Ground-state bootstrap of a Fermi–Pasta–Ulam–Tsingou chain with fixed ends

On the whole of ℝ⁴, with ħ = 1, H = ½(p_x² + p_y² + p_z² + p_w²) + V and
  V = −[x² + (y − x)² + (z − y)² + (w − z)² + w²] + 0.5[x⁴ + (y − x)⁴ + (z − y)⁴ + (w − z)⁴ + w⁴].
Bound the ground energy E₀ on both sides.

Bounds, including derived ones, are rounded outwards (lower ones down, upper ones up). Widths and growth factors come from the printed numbers.

Expanded, V = x⁴ − 2x³y + 3x²y² − 2xy³ + y⁴ − 2y³z + 3y²z² − 2yz³ + z⁴ − 2z³w + 3z²w² − 2zw³ + w⁴ − 2x² + 2xy − 2y² + 2yz − 2z² + 2zw − 2w². The ground state is invariant under (x, y, z, w) → (−x, −y, −z, −w) and (x, y, z, w) → (w, z, y, x). The partial derivatives of V are
  V_x = 4x³ − 6x²y + 6xy² − 2y³ − 4x + 2y
  V_y = −2x³ + 6x²y − 6xy² + 4y³ − 6y²z + 6yz² − 2z³ + 2x − 4y + 2z
  V_z = −2y³ + 6y²z − 6yz² + 4z³ − 6z²w + 6zw² − 2w³ + 2y − 4z + 2w
  V_w = −2z³ + 6z²w − 6zw² + 4w³ + 2z − 4w
Stationarity, ⟨[H, O]⟩ = 0, gives
  O = xp_x: ⟨p_x²⟩ = 4⟨x⁴⟩ − 6⟨x³y⟩ + 6⟨x²y²⟩ − 2⟨xy³⟩ − 4⟨x²⟩ + 2⟨xy⟩
  O = yp_y: ⟨p_y²⟩ = −2⟨x³y⟩ + 6⟨x²y²⟩ − 6⟨xy³⟩ + 4⟨y⁴⟩ − 6⟨y³z⟩ + 6⟨y²z²⟩ − 2⟨yz³⟩ + 2⟨xy⟩ − 4⟨y²⟩ + 2⟨yz⟩
  O = xp_y − yp_x: −2⟨x⁴⟩ + 2⟨x³y⟩ − 2⟨xy³⟩ − 6⟨xy²z⟩ + 6⟨xyz²⟩ − 2⟨xz³⟩ + 2⟨y⁴⟩ + 2⟨x²⟩ + 2⟨xz⟩ − 2⟨y²⟩ = 0
  O = xp_z − zp_x: −4⟨x³z⟩ + 6⟨x²yz⟩ − 2⟨xy³⟩ − 6⟨xyz²⟩ + 4⟨xz³⟩ − 6⟨xz²w⟩ + 6⟨xzw²⟩ − 2⟨xw³⟩ + 2⟨y³z⟩ + 2⟨xy⟩ + 2⟨xw⟩ − 2⟨yz⟩ = 0
  O = yp_w − wp_y: 2⟨x³w⟩ − 6⟨x²yw⟩ + 6⟨xy²w⟩ − 4⟨y³w⟩ + 6⟨y²zw⟩ − 2⟨yz³⟩ − 6⟨yzw²⟩ + 4⟨yw³⟩ + 2⟨z³w⟩ − 2⟨xw⟩ + 2⟨yz⟩ − 2⟨zw⟩ = 0
  O = zp_w − wp_z: 2⟨y³w⟩ − 6⟨y²zw⟩ + 6⟨yz²w⟩ − 2⟨z⁴⟩ + 2⟨z³w⟩ − 2⟨zw³⟩ + 2⟨w⁴⟩ − 2⟨yw⟩ + 2⟨z²⟩ − 2⟨w²⟩ = 0
So E₀ = ⟨ε⟩, with ε = 3x⁴ − 6x³y + 9x²y² − 6xy³ + 3y⁴ − 6y³z + 9y²z² − 6yz³ + 3z⁴ − 6z³w + 9z²w² − 6zw³ + 3w⁴ − 4x² + 4xy − 4y² + 4yz − 4z² + 4zw − 4w².

Every state has ⟨O†O⟩ ≥ 0, and the ground state also has ⟨O†[H, O]⟩ ≥ 0, as O cannot lower its energy. For O = ∂_x + W, with a polynomial W, these are ⟨P⟩ ≥ 0 and ⟨N⟩ ≥ 0, where
  P = xV_x + W² − W_x, N = ½V_xx − 2WV_x + 0.5|∇W|², and likewise in the other variables.

From below:
  O = ∂_x + 0.7x − 0.3y: P₁ = 4x⁴ − 6x³y + 6x²y² − 2xy³ − 3.51x² + 1.58xy + 0.09y² − 0.7
  O = ∂_y − 0.3x + 0.7y − 0.3z: P₂ = −2x³y + 6x²y² − 6xy³ + 4y⁴ − 6y³z + 6y²z² − 2yz³ + 0.09x² + 1.58xy + 0.18xz − 3.51y² + 1.58yz + 0.09z² − 0.7
  O = ∂_z − 0.3y + 0.7z − 0.3w: P₃ = −2y³z + 6y²z² − 6yz³ + 4z⁴ − 6z³w + 6z²w² − 2zw³ + 0.09y² + 1.58yz + 0.18yw − 3.51z² + 1.58zw + 0.09w² − 0.7
  O = ∂_w − 0.3z + 0.7w: P₄ = −2z³w + 6z²w² − 6zw³ + 4w⁴ + 0.09z² + 1.58zw − 3.51w² − 0.7
  ε − 0.5P₁ − 0.5P₂ − 0.5P₃ − 0.5P₄ = x⁴ − 2x³y + 3x²y² − 2xy³ + y⁴ − 2y³z + 3y²z² − 2yz³ + z⁴ − 2z³w + 3z²w² − 2zw³ + w⁴ − 2.29x² + 2.42xy − 0.09xz − 2.335y² + 2.42yz − 0.09yw − 2.335z² + 2.42zw − 2.29w² + 1.4
This is −1.9 plus a sum of squares, whose exact Gram matrix has size 11.
Hence E₀ ≥ −1.9.

From above:
  O = ∂_x + 2.9x − 0.1y: N₅ = −23.2x⁴ + 35.6x³y − 36x²y² + 12.8xy³ − 0.4y⁴ + 29.2x² − 18.4xy + 3.4y² + 2.21
  O = ∂_y − 0.1x + 3.7y: N₆ = −0.4x⁴ + 16x³y − 45.6x²y² + 45.2xy³ − 1.2xy²z + 1.2xyz² − 0.4xz³ − 29.6y⁴ + 44.4y³z − 44.4y²z² + 14.8yz³ + 3.4x² − 21.6xy + 0.4xz + 35.6y² − 20.8yz + 3z² + 4.85
  O = ∂_z + 3.7z − 0.1w: N₇ = 14.8y³z − 0.4y³w − 44.4y²z² + 1.2y²zw + 44.4yz³ − 1.2yz²w − 29.6z⁴ + 45.2z³w − 45.6z²w² + 16zw³ − 0.4w⁴ + 3y² − 20.8yz + 0.4yw + 35.6z² − 21.6zw + 3.4w² + 4.85
  O = ∂_w − 0.1z + 2.9w: N₈ = −0.4z⁴ + 12.8z³w − 36z²w² + 35.6zw³ − 23.2w⁴ + 3.4z² − 18.4zw + 29.2w² + 2.21
  −ε − 0.14N₅ − 0.11N₆ − 0.11N₇ − 0.14N₈ = 0.292x⁴ − 0.744x³y + 1.056x²y² − 0.764xy³ + 0.132xy²z − 0.132xyz² + 0.044xz³ + 0.312y⁴ − 0.512y³z + 0.044y³w + 0.768y²z² − 0.132y²zw − 0.512yz³ + 0.132yz²w + 0.312z⁴ − 0.764z³w + 1.056z²w² − 0.744zw³ + 0.292w⁴ − 0.462x² + 0.952xy − 0.044xz − 0.722y² + 0.576yz − 0.044yw − 0.722z² + 0.952zw − 0.462w² − 1.6858
This is −2.44 plus a sum of squares, whose exact Gram matrix has size 10.
Hence E₀ ≤ 2.44.

Give weight 1 to x, y, z and w and weight 2 to each momentum. Both conditions, for all O up to a total weight, and stationarity, for products of two such O, form a semidefinite program in the moments. Its least and greatest ⟨H⟩ bound E₀, and its duals are checked exactly. The width between the bounds is relative to the zero-point energy, E₀ − min V ≈ 2.73.

constraints | free moments | lower | upper | width | seconds
⟨V⟩ with position moments only | 25 | −2.5001 | none | — | 0.04
weight 2, without ⟨O†[H, O]⟩ ≥ 0 | 23 | −1.79 | none | — | 0.04
weight 2 (19 operators) | 23 | −1.79 | 1.67 | 1.3 | 0.08
weight 3 (55 operators) | 79 | 0.519 | 1.18 | 0.24 | 0.9
weight 4 (140 operators) | 209 | 0.5835 | 0.637 | 0.020 | 20

Trial states give E₀ ≤ 1.01 (Hartree product) and E₀ ≤ 0.5855 (15 oscillator states a variable). The bootstrap's upper bound passes the first at weight 4.

With constraints left out at weight 3, each bound's distance from the opposite end of the best interval, [0.5835, 0.5855], grows by the factor in brackets:

restriction | lower | upper
no O above weight 2 mixes variables | −0.55 (×17) | 1.60 (×1.7)
no O above weight 2 mixes three variables | 0.511 (×1.1) | 1.18 (×1.0)
⟨O†O⟩ only without momenta | −2.78 (×51) | 1.65 (×1.8)
⟨O†O⟩ only to weight 2 | −1.79 (×36) | 1.67 (×1.8)
no O of weight 3 acts on x or w | −1.15 (×26) | 1.56 (×1.6)

The same constraints bound other means. The further columns are uncertified.

mean of | certified at weight 3 | a loose optimum at weight 2, without ⟨O†[H, O]⟩ ≥ 0 | Hartree product state
x² | [0.44, 0.76] | 1.06 | 0.40
y² | [0.38, 1.02] | 1.33 | 0.28
xy | [0.09, 0.52] | 0.62 | 0 within 10⁻⁴
yw | [−0.06, 0.45] | 0.41 | 0 within 10⁻⁴
x⁴ | [0.58, 1.08] | 1.13 | 0.40
p_x² | [0.63, 1.02] | 0.33 | 0.68

O = x + 0.97y + 0.97z + w − 0.1x³ − 0.11x²y − 0.02x²z − 0.02yw² − 0.11zw² − 0.1w³ has zero mean, ⟨O[H, O]⟩ ≤ 1.5986 and ⟨O²⟩ ≥ 1.8725, so E₁ − E₀ ≤ 0.854 (diagonalization gives 0.460). The variance of x is at least 0.44, so the dipole sum rule makes its polarizability at least 4 × 0.44² ≥ 0.774. The harmonic approximation min V + ½Σω, with min V ≈ −2.143 and ω ≈ 0.90, 1.72, 2.75, 3.60, gives 2.342, which is provably too high.